Bound states of a waveguide junction with three leads

· A · · · · · ·
B C · · · D · ·
E F G · · H · ·
· · I J K L M N
O P Q · · · · ↓
↓ · ↓ · · · · ·

A to Q are unit squares. Each arrow continues its row or column to infinity. With hard walls, bound the eigenvalues λₙ of −∇² below the continuum.

Bounds are rounded outwards (lower ones down, upper ones up). Gaps and binding energies come from the printed numbers.

The leads are 1 wide, so the continuum's edge is π² = 9.869604. Hersch's method gives each shared border its own number p, and adds p∫ψ² over that border to the energy on one side and −p∫ψ² on the other, which changes nothing in total. Each piece then separates into intervals with these Robin coefficients at their ends (∞ at walls), and λ₁ is at least the lowest piece's level. The table gives each interval's two coefficients and its ground state, with rounded constants and coordinates measured within the piece, and adds up the exact levels, each rounded down.

piece | x ends: ground state | y ends: ground state | level ≥
A | (∞, ∞): sin(πx) | (−2.4, ∞): sinh(2.36(1−y)) | 9.86 − 5.56 = 4.30
B | (∞, −0.5): sin(1.17x) | (0.2, ∞): sin(1.69(1−y)) | 1.35 + 2.85 = 4.20
C | (0.5, ∞): sin(1.84(1−x)) | (−0.3, 2.4): sin(0.891(1−y) + 0.36) | 3.37 + 0.79 = 4.16
D | (∞, ∞): sin(πx) | (−2.4, ∞): sinh(2.36(1−y)) | 9.86 − 5.56 = 4.30
E | (∞, −0.2): sin(1.43x) | (∞, −0.2): sin(1.43y) | 2.05 + 2.05 = 4.10
F | (0.2, 1.1): cos(1.02x − 0.19) | (∞, 0.3): sin(1.74y) | 1.03 + 3.03 = 4.06
G | (−1.1, ∞): sinh(0.553(1−x)) | (1.2, ∞): sin(2.09(1−y)) | −0.31 + 4.37 = 4.06
H | (∞, ∞): sin(πx) | (−2.4, 2.4): exp(−2.4y) | 9.86 − 5.76 = 4.10
I | (∞, 2.4): sin(2.36x) | (1.2, −1.2): exp(1.2y) | 5.58 − 1.44 = 4.14
J | (−2.4, 2.3): cosh(2.40(1−x) + 1.9) | (∞, ∞): sin(πy) | −5.77 + 9.86 = 4.09
K | (−2.3, 1.2): cosh(2.31(1−x) + 0.57) | (∞, ∞): sin(πy) | −5.36 + 9.86 = 4.50
L | (−1.2, 2.3): sinh(1.11(1−x) + 0.53) | (∞, 2.4): sin(2.36y) | −1.24 + 5.58 = 4.34
M | (−2.3, 1.4): cosh(2.31(1−x) + 0.70) | (∞, ∞): sin(πy) | −5.35 + 9.86 = 4.51
N | (−1.4, ∞): sinh(1.14(1−x)) | (2.39, ∞): sin(2.36(1−y)) | −1.31 + 5.57 = 4.26
O | (∞, −1.4): sinh(1.14x) | (2.39, ∞): sin(2.36(1−y)) | −1.31 + 5.57 = 4.26
P | (1.4, −2.3): cosh(2.31x + 0.70) | (∞, ∞): sin(πy) | −5.35 + 9.86 = 4.51
Q | (2.3, ∞): sin(2.35(1−x)) | (2.39, −1.2): sinh(1.11y + 0.50) | 5.50 − 1.23 = 4.27

The leads at N, O and Q, with p = −2.39, have π² − 2.39² ≥ 4.15. So λ₁ ≥ 4.06.

Cutting off a lead 1.5 widths down with a Robin wall of coefficient κ leaves a tail that costs at least its threshold minus κ². So λₙ is at least the smaller of that and the cut region's n-th level, which finite elements bound by Lehmann–Goerisch. The same functions, with tails that decay at the rate κ, give upper bounds. Binding is the edge minus the upper bound.

n | κ | lower | upper | binding/edge | gap/binding
1 | 2.323 | 4.47124 | 4.47127 | 54.7% | 0.00056%
2 | 1.661 | 7.10894 | 7.10945 | 28.0% | 0.018%
3 | 1.396 | 7.91762 | 7.91819 | 19.8% | 0.029%
4 | 1.116 | 8.62118 | 8.62179 | 12.6% | 0.049%
5 | 0.7281 | 9.33916 | 9.33931 | 5.37% | 0.028%
6 | 0.6616 | 9.43153 | 9.43170 | 4.44% | 0.039%

Neumann cuts at the arrows' tails leave level 7 at or above 10.03, so exactly six levels lie below the edge. The maps give the trial probabilities in percent (uncertified), with the sign of ψ, or ± where both signs matter.

n = 1, with under 1% in the leads:
 ·  1  ·  ·  ·  ·  ·  ·
21 29  ·  ·  · <1  ·  ·
20 28  1  ·  · <1  ·  ·
 ·  · <1 <1 <1 <1 <1 <1
<1 <1 <1  ·  ·  ·  ·  ·

n = 2, with 3% in the leads:
  ·  <1   ·   ·   ·   ·   ·   ·
 −1  <1   ·   ·   ·  <1   ·   ·
 <1  +1  +9   ·   ·  <1   ·   ·
  ·   · +39  +8  <1  <1  <1  <1
 +1  +7 +31   ·   ·   ·   ·   ·

n = 3, with 1% in the leads:
  ·  <1   ·   ·   ·   ·   ·   ·
 <1  <1   ·   ·   ·  +1   ·   ·
 <1  <1  <1   ·   · +16   ·   ·
  ·   ·  <1  <1 +10 +58 +12  +2
 <1  <1  <1   ·   ·   ·   ·   ·

n = 4, with 10% in the leads:
  ·  <1   ·   ·   ·   ·   ·   ·
 +2  ±1   ·   ·   ·  <1   ·   ·
 +1  −7 −19   ·   ·  <1   ·   ·
  ·   · −13  −4  <1  <1  <1  <1
 +8 +14 +21   ·   ·   ·   ·   ·

n = 5, with 34% in the leads:
  ·  <1   ·   ·   ·   ·   ·   ·
 <1  <1   ·   ·   ·  <1   ·   ·
 <1  <1  <1   ·   ·  −2   ·   ·
  ·   ·  <1  <1  −2  −4 +13 +45
 <1  <1  <1   ·   ·   ·   ·   ·

n = 6, with 37% in the leads:
  ·  <1   ·   ·   ·   ·   ·   ·
 −1  ±1   ·   ·   ·  <1   ·   ·
 <1  +4  +4   ·   ·  <1   ·   ·
  ·   ·  ±1  <1  <1  <1  <1  <1
+38  +8  −6   ·   ·   ·   ·   ·